Boundary terms in a cluster bound for the Hubbard model of polypentalene ladder

An infinite chain of C3H units is modelled by one π orbital on each of the sites A, B, C (carbon). Each cell's bonds, with the far end's cell offset in brackets, are of three types:
  α: A–C, C–B(1), with t = 2.4
  β: B–A(1), with t = 2.4
  γ: A–B, with t = 2.2
Coordination numbers are 3 for A and B, and 2 for C.

  H = −Σ_bonds t T_ij + Σ_sites (U/2) q_i²,

with T_ij = Σ_σ (c†_iσ c_jσ + h.c.) and q_i = n_i − 1. Here U = 8. Energies are in eV. There is n = 1 electron per site, and e is the ground-state energy per site.

Take the cluster B0 C0 A1 B1 C1 A2, with sites numbered 1 to 6 in that order. Sites are named by position, so B1 is site B of cell 1. Which equalities between the means of equivalent operators raise its lower bound on e most, starting from equal weights?

Bounds are rounded outwards (lower ones down, upper ones up). Gaps and percentages come from the printed numbers.

Averaging a ground state over the lattice's symmetries keeps its energy and gives equivalent terms equal means. The equivalent sites are A ~ B. So if a cluster operator h has the same total coefficient, for each type of term, as one cell of H − μ Σ q_i, then 3e = ⟨h⟩, which is at least the lowest level λ of h over all sectors of particle number and Sᶻ. Each bound has its own best μ, and a cluster's means refer to a mixture of the lowest states of h with the right density. The cluster has the bonds α 24 35, β 13 46, γ 34. Equal weights give
  h = −2.4(T_24 + T_35) − 1.2(T_13 + T_46) − 2.2 T_34 + 2(q_1² + q_2² + q_3² + q_4² + q_5² + q_6²) − μ[0.5(q_1 + q_2 + q_3 + q_4 + q_5 + q_6)],
and e ≥ −2.6244 at μ ≈ 0.00. The largest sector has 400 states. Some of the means that should agree are (uncertified)
  q_1² 0.065, q_3² 0.362.

Upper bounds come from trial states. Uncorrelated sites, filled at random so as to minimize just the on-site terms, have energy 0. A Hartree–Fock state in a quadrupled cell (local spins up to 0.34, hardly any net spin) gives e ≤ −1.5168. Matrix-product states of bond dimension 16, 40 and 100 give e ≤ −1.6842, −1.7306 and −1.7463. A gap is the distance from a lower bound to −1.7463, relative to the energy 1.7463 gained over the uncorrelated sites.

If operators F and G are equivalent in the lattice, a multiple of F − G may be added to h, and the best one forces ⟨F⟩ = ⟨G⟩. Below, operators are averaged over the permutations generated by (1 6)(2 5)(3 4). We write S_i for the spin at i, P_ij = c†_i↑ c†_i↓ c_j↓ c_j↑ + h.c., X_ij = Σ_σ (c†_iσ c_jσ + h.c.)(n_i,−σ − ½), Y_ij = Σ_σ (c†_iσ c_jσ + h.c.)(n_i,−σ − n_j,−σ)² and S_ij = ½ c†_i σ c_j + h.c. (σ being the Pauli matrices). For the five types of operator whose means disagree most, among simple ones on up to three orbitals, imposing just the most violated relation gives
  q_3² − q_1², with mean 0.297: e ≥ −2.3053;
  S_2·S_3 − S_1·S_2, with mean 0.176: e ≥ −2.6161;
  T_23 − T_12, with mean 0.143: e ≥ −2.6183;
  Y_23 − Y_12, with mean 0.098: e ≥ −2.6189;
  q_2² q_3² − q_1² q_2², with mean 0.091: e ≥ −2.4747.
Each step below makes such trials and keeps the best, reoptimizing all coefficients. An arrow is a translation, and ~ another symmetry.
step | F | G | their sites | ⟨F⟩, ⟨G⟩ before | both after | lower bound | its rise as a share of the starting gap
1 | q_3² | q_1² | A1 ~ B0 | 0.362, 0.065 | 0.306 | −2.3053 | 36%
2 | S_2·S_3 | S_1·S_2 | C0 A1 ~ B0 C0 | 0.057, −0.122 | 0.026 | −2.2947 | 1.2%
3 | X_32 | X_12 | A1 C0 ~ B0 C0 | 0.050, 0.000 | 0.044 | −2.2925 | 0.3%
4 | T_23 | T_12 | C0 A1 ~ B0 C0 | −0.009, −0.183 | −0.021 | −2.2895 | 0.3%
5 | P_12 | P_23 | B0 C0 ~ C0 A1 | 0.011, −0.009 | −0.004 | −2.2851 | 0.5%
6 | X_31 | X_13 | A1 B0 ~ B0 A1 | 0.007, −0.015 | −0.001 | −2.2847 | 0.05%
7 | X_21 | X_23 | C0 B0 ~ C0 A1 | −0.005, −0.019 | −0.013 | −2.2843 | 0.05%
8 | S_1·S_23 | S_3·S_12 | B0 C0 A1 ~ A1 B0 C0 | 0.022, 0.014 | 0.018 | −2.2840 | 0.03%
9 | q_1 T_23 | q_3 T_12 | B0 C0 A1 ~ A1 B0 C0 | 0.013, 0.003 | 0.006 | −2.2837 | 0.03%

Steps 2, 3, 4, 5, 6, 7, 8 and 9 bring in operators that h did not contain. Rounded to three decimals, the final certificate, at μ = −0.125, adds to h
  4.017(q_3² − q_1²) + 0.689(S_2·S_3 − S_1·S_2) + 0.387(X_32 − X_12) + 0.077(T_23 − T_12) + 1.194(P_12 − P_23) + 0.148(X_31 − X_13) + 0.163(X_21 − X_23) + 0.213(S_1·S_23 − S_3·S_12) + 0.165(q_1 T_23 − q_3 T_12).
With 0, 1, 2, … electrons the lowest levels are about 11.62, 4.17, −1.70, −4.56, −6.851, −6.844, −6.851, −6.851, −6.62, −4.34, −1.42, 4.70, 12.37. The proved minimum gives e ≥ −6.8513/3 ≥ −2.2838. A separate certificate, not shown, has less rounded coefficients, and its own minimum over all particle numbers gives −2.2837.

Optimizing the weights of H's terms imposes 2 relations and gives −2.3053. Whole families, with R_kij = c†_k↑ c†_k↓ (c_i↓ c_j↑ + c_j↓ c_i↑) + h.c., add to that:
family | more relations | lower bound | share of that gap closed
+ S_i·S_j | 1 | −2.2947 | 1.9%
+ q_k² S_i·S_j | 1 | −2.2954 | 1.8%
+ X_ij | 3 | −2.3009 | 0.8%
+ T_ij | 1 | −2.3019 | 0.6%
+ Y_ij | 1 | −2.3027 | 0.5%
+ R_kij | 1 | −2.3027 | 0.5%
+ q_k² T_ij | 1 | −2.3030 | 0.4%
+ q_k T_ij | 1 | −2.3030 | 0.4%
+ P_ij | 1 | −2.3034 | 0.3%
+ q_i q_j | 1 | −2.3045 | 0.1%
+ the families on up to two orbitals together | 12 | −2.2838 | 3.8%
+ the families on up to three orbitals together | 18 | −2.2830 | 4.0%
The first eight families' largest mismatches at the optimized weights are S_2·S_3 0.057 against S_1·S_2 −0.122; q_1² S_2·S_3 0.007 against q_3² S_1·S_2 −0.032; X_32 0.059 against X_12 0.000; T_12 0.266 against T_23 0.000; Y_12 0.128 against Y_23 0.000; R_123 0.041 against R_312 0.000; q_3² T_12 0.058 against q_1² T_23 0.000; q_3 T_12 0.000 against q_1 T_23 −0.041.
The families q_i² q_j², S_k·S_ij, q_i q_j² and q_k S_i·S_j, with six relations in all, gain next to nothing alone and have no row. The last row took 0.5 s from a warm start, and the nine chosen relations reach 99.8% of its gain over their starting point.

The gap 0.5367 of the best bound splits among the terms of H by the difference of their uncertified means:
term | coefficient per site | mean in the bound | in the best trial state | part of the gap
q_i² on A and B | 8/3 | 0.30687 | 0.27791 | −0.0772
q_i² on C | 4/3 | 0.27712 | 0.24932 | −0.0371
T_ij on α bonds | −1.6 | 1.50897 | 1.01868 | 0.7845
T_ij on β bonds | −0.8 | 0.77597 | 0.94468 | −0.1350
T_ij on γ bonds | −11/15 | 0.59404 | 0.59224 | 0.0013
These approximate parts add up to 0.5365.

Result: −2.2830 ≤ e ≤ −1.7463 eV, a gap of 31%. The lower bound comes from adding the families on up to three orbitals together, by a separate certificate that is not shown. The best mean-field energy found, −1.5168, is too high by 0.2295 to 0.7662.